Temple's bound for H₅⁴⁺ as a piece of the face-centred cubic lattice

Nuclei 1–5, each of charge 1, are fixed at (0,1,1), (1,1,0), (2,0,0), (3,0,1) and (4,1,1), in units of 4/√2. An electron in ℝ³, at distances r₁, …, r₅ from them, has H = −½Δ − 1/r₁ − … − 1/r₅ in atomic units. We enclose its ground energy E from a trial function's mean ⟨H⟩ and variance σ².

Bounds are rounded outwards (lower ones down, upper ones up), and gaps come from the printed numbers. Each basis's ⟨H⟩ and Eckart's numerator are rounded up, and ρ and Eckart's denominator down.

The point group C₂ makes the sites within {1,5} and {2,4} equivalent. The distances, which the sums use unrounded, are
site | to 1 | to 2 | to 3 | to 4 | to 5 | others' charge/distance, summed | ⟨H⟩ in its 1s orbital
1 | 0 | 4 | 6.93 | 8.94 | 11.3 | 0.595 | −1.09
2 | 4 | 0 | 4 | 6.93 | 8.94 | 0.756 | −1.26
3 | 6.93 | 4 | 0 | 4 | 6.93 | 0.789 | −1.29

The ground state has no node, so the group leaves it unchanged, and all trial functions below are invariant too. If ρ is at most the next level of that symmetry, then ⟨(H−E)(H−ρ)⟩ ≥ 0, so E ≥ ⟨H⟩ − σ²/(ρ − ⟨H⟩) once ⟨H⟩ < ρ. Birman–Schwinger with N Sturmian shells on each of the 5 sites and a bounded tail certifies these floors under the first three such levels:
N | lowest | second | third | time
2 | −2.73 | −2.73 | −2.72 | 20 ms
4 | −1.67 | −1.65 | −1.63 | 20 ms
6 | −1.44 | −1.36 | −1.31 | 90 ms
8 | −1.38 | −1.27 | −1.18 | 0.3 s
11 | −1.352 | −1.230 | −1.117 | 2.7 s
So take ρ = −1.23.

As a first trial function u, add up
e^(−0.4rᵢ²) + e^(−2.5rᵢ²) for i = 1,5;
e^(−0.08rᵢ²) + 6e^(−0.4rᵢ²) + 4e^(−2.5rᵢ²) for i = 2,4;
e^(−0.08r₃²) + 10e^(−0.4r₃²) + 8e^(−2.5r₃²).
With T = −½Δ and V = T − H, normalized u has ⟨T⟩ = 0.4203, ⟨V⟩ = 1.7348, ‖Tu‖² = 0.726, 2⟨Tu,Vu⟩ = 2.578 and ⟨V²⟩ = 3.814. So ⟨H⟩ is in [−1.3145, −1.3144] and σ² = ‖Hu‖² − ⟨H⟩² ≈ 0.726 − 2.578 + 3.814 − 1.728, from unrounded integrals, is at most 0.235, which gives E ≥ −1.3145 − 0.235/0.0844 ≥ −4.10.

Now give each site Gaussians with exponents 0.02×2.5ʲ, j = 0–31 for s, 1–10 for p, 1–6 for d and 2–4 for f, and keep their combinations of that symmetry; the interval integrals take 6.1 s. Temple uses the Ritz vector, and Lehmann's bound is Temple's maximized over the basis, which grows in j or in angular momentum, whichever gives the smaller σ². The split is the percentage of σ² within 0.12 of a site, from 0.12 to 1.2, and beyond 1.2 (uncertified).
basis | size | ⟨H⟩ | σ² ≤ | split | Temple | Lehmann | its gap/(−E)
s, j≤3 | 12 | −1.277 | 0.234 | 35/53/12 | −6.26 | −5.92 | 347%
s, j≤6 | 21 | −1.324 | 0.186 | 82/14/4 | −3.31 | −2.96 | 122%
s, j≤10 | 33 | −1.325 | 0.0446 | 80/4/16 | −1.80 | −1.77 | 33%
s, j≤15 | 48 | −1.325 | 0.0122 | 31/11/58 | −1.46 | −1.46 | 10%
sp, j≤15 | 118 | −1.3379 | 0.00455 | 79/3/18 | −1.381 | −1.379 | 3.1%
sp, j≤20 | 133 | −1.3379 | 0.00140 | 30/12/58 | −1.351 | −1.350 | 0.90%
spd, j≤20 | 211 | −1.33846 | 0.000519 | 75/6/19 | −1.3433 | −1.3428 | 0.32%
spd, j≤25 | 226 | −1.33846 | 0.000186 | 29/16/55 | −1.3402 | −1.3398 | 0.10%
spdf, j≤25 | 277 | −1.338493 | 5.74×10⁻⁵ | 68/8/24 | −1.33903 | −1.33895 | 0.034%
spdf, j≤31 | 295 | −1.338493 | 2.35×10⁻⁵ | 22/20/58 | −1.33871 | −1.33864 | 0.011%
In the last row Temple's bound is 2.35×10⁻⁵/0.108 ≈ 0.00022 under ⟨H⟩, and beats the Sturmian floor −1.352.

Raising the top exponent from 4.9 to 191 divides σ² by 4.2 and lifts Temple's bound by 1.5, while the unrounded ⟨H⟩ moves by 0.002. A missing cusp costs variance in proportion to (charge × ψ)² at the site. The best ψ has |ψ| = 0.034 at {1,5}, |ψ| = 0.23 at {2,4} and |ψ| = 0.41 at {3}, which, counting every site, predicts shares of 1%, 38% and 61%; within 0.12 of the sites, the row s, j≤6 has 1%, 38% and 61%.

Leaving out some of the 295 functions moves the two unrounded bounds as follows:
left out | ⟨H⟩ rises by | Lehmann falls by
j>10 | 6.9×10⁻⁶ | 0.28
exponents up to 0.05 | 5.0×10⁻⁶ | 5.8×10⁻⁵
p | 0.0027 | 0.030
d | 0.00042 | 0.0054
f | 3.3×10⁻⁵ | 0.00080
those on {1,5} | 0.00065 | 0.0015
those on {2,4} | 0.025 | 0.027
those on {3} | 0.038 | 0.038

The second level's floor from N = 6, −1.36, is under E itself and can't serve as ρ. With ρ = −1.27 from N = 8, Temple's last gap would be 0.00034 in place of 0.00022. Ignoring symmetry, ρ couldn't exceed the first excited level, about −1.2662 (uncertified), which would widen the gap at least 1.5-fold. Lehmann's method with two levels under ρ = −1.12 gives E ≥ −1.33857. Its floor for the second level of this symmetry, with the second Ritz value, puts that level in [−1.20897, −1.20885], which is [0.12952, 0.12972] above E. By Eckart's inequality, at most (⟨H⟩ − E)/(ρ − E) ≤ 7.7×10⁻⁵/0.108 ≤ 0.00072 of the last Ritz vector's squared norm lies outside the true state. Altogether −1.33857 ≤ E ≤ −1.338493.